Temple and Lehmann bounds for a Molière-type screened nucleus in the s wave

In the continuum in three dimensions, H = −½∇² + V(r) in atomic units, with V(r) = −50(0.35e^(−r) + 0.55e^(−4r) + 0.1e^(−20r))/r. Bound the lowest level E with ℓ = 0, using N-term polynomials in r times r e^(−50r) or in r² times r e^(−700r²) as reduced radial functions. Errors are relative to the binding energy.

Bounds are rounded outwards (lower ones down, upper ones up), and Temple's parameter ρ is rounded down. Errors and the gap come from the printed numbers; errors marked "under" are worst cases, rounded up.

Temple's bound, E ≥ ⟨H⟩ − σ²/(ρ − ⟨H⟩) with σ² = ⟨H²⟩ − ⟨H⟩², follows from (H − E)(H − ρ) ≥ 0. It needs a ρ above ⟨H⟩ and no higher than the rest of this sector's spectrum. Interval arithmetic shows V ≥ −50/r. That Coulomb potential, a constant plus ½[−b/r] with b = 100, adds ½[−b²/(2n + 2)²] to that constant for n nodes. It therefore has its second level at ½[−(100/4)²] ≈ −312.5, so take ρ = −312.5. For reference, node counting gives −1052.78846 < E < −1052.78845. The tables give the N-term Ritz upper bound, that state's variance and Temple bound, and Lehmann's lower bound. Brackets give errors from the middle of the node count's interval.

For u = r e^(−50r), Hu/u = 50/r − 1250 − 17.5e^(−r)/r − 27.5e^(−4r)/r − 5e^(−20r)/r. ⟨1/r⟩ = 50, ⟨e^(−r)/r⟩ = 500000/10201 ≈ 49.014802, ⟨e^(−4r)/r⟩ = 15625/338 ≈ 46.227811 and ⟨e^(−20r)/r⟩ = 625/18 ≈ 34.722222, so ⟨H⟩ ≈ −1052.63495. The square is 2500/r² − 125000/r + 1562500 − 1750e^(−r)/r² + 43750e^(−r)/r + 306.25e^(−2r)/r² − 2750e^(−4r)/r² + 68750e^(−4r)/r + 962.5e^(−5r)/r² + 756.25e^(−8r)/r² − 500e^(−20r)/r² + 12500e^(−20r)/r + 175e^(−21r)/r² + 275e^(−24r)/r² + 25e^(−40r)/r², so ⟨H²⟩ ≈ 12500000.00 − 6250000.00 + 1562500.00 − 8663366.34 + 2144397.61 + 1501225.49 − 13221153.85 + 3178161.98 + 4583333.33 + 3501157.41 − 2083333.33 + 434027.78 + 723140.50 + 1108870.97 + 89285.71 ≈ 1108247.26 and σ² ≈ 206.9. Temple subtracts 206.9/740.1 ≈ 0.2796.
With u normalized and ru added, the matrices of 1, H and H² are S ≈ [[1, 0.03], [0.03, 0.0012]], H ≈ [[−1052.63, −31.8262], [−31.8262, −0.782066]] and G ≈ [[1108250, 33317.4], [33317.4, 2792.68]]. From the unrounded entries, Ritz's equation is λ² + 452.177600λ − 632266.077 ≈ 0. Lehmann's bound, the best Temple bound in the span, is the root below ρ of det(G − ρH − λ(H − ρS)), here λ² − 5690.33040λ − 7099707.44 ≈ 0.
N | Ritz | its σ² | its Temple bound | Lehmann
1 | −1052.634 (0.015%) | 207 | −1052.92 (0.012%) | −1052.92 (0.012%)
2 | −1052.758 (0.0029%) | 380 | −1053.28 (0.047%) | −1052.870 (0.0077%)
3 | −1052.78821 (0.000023%) | 5.78 | −1052.7961 (0.00073%) | −1052.7895 (0.000099%)
4 | −1052.788446 (under 2×10⁻⁶%) | 0.333 | −1052.78890 (0.000042%) | −1052.788510 (5.2×10⁻⁶%)
At N = 4, the Ritz state's innermost 1% of probability carries 85% of σ², and its outermost 1% carries 2%. The node count's ρ = −169 would take Lehmann's bound to −1052.788479 (under 3×10⁻⁶%).

For u = r e^(−700r²), Hu/u = 2100 − 980000r² − 17.5e^(−r)/r − 27.5e^(−4r)/r − 5e^(−20r)/r. ⟨r²⟩ = 3/2800 ≈ 0.0010714286, ⟨e^(−r)/r⟩ ≈ 41.234984, ⟨e^(−4r)/r⟩ ≈ 38.450355 and ⟨e^(−20r)/r⟩ ≈ 27.066282, so ⟨H⟩ ≈ −864.328. Likewise ⟨H²⟩ ≈ 2540927 and σ² ≈ 1794000. Temple subtracts 1794000/551.8 ≈ 3251.
Adding r²u gives S ≈ [[1, 0.00107143], [0.00107143, 1.91327×10⁻⁶]], H ≈ [[−864.328, −0.931291], [−0.931291, −0.000332904]] and G ≈ [[2540930, 1441.69], [1441.69, 2.98826]]. From the unrounded entries, Ritz's equation is λ² − 11.7984λ − 757297 ≈ 0. Lehmann's is λ² + 762.577λ − 1.04094×10⁷ ≈ 0.
N | Ritz | its σ² | its Temple bound | Lehmann
1 | −864.3 (18%) | 1794000 | −4116 (291%) | −4116 (291%)
2 | −864.34 (18%) | 1783800 | −4097 (289%) | −3631 (245%)
3 | −969.9 (7.9%) | 1701000 | −3558 (238%) | −2699 (156%)
4 | −974.50 (7.4%) | 1775500 | −3657 (247%) | −2609 (148%)
6 | −1005.09 (4.5%) | 1774400 | −3568 (239%) | −2296 (118%)
8 | −1019.07 (3.2%) | 1750600 | −3497 (232%) | −2142 (103%)
At N = 8 (2.8 s), the Ritz state's innermost 1% of probability carries 82% of σ², and its outermost 1% carries 1%.

With ρ = −312.5, the tables give at best −1052.788510 ≤ E ≤ −1052.788446, a gap of 6.1×10⁻⁶%.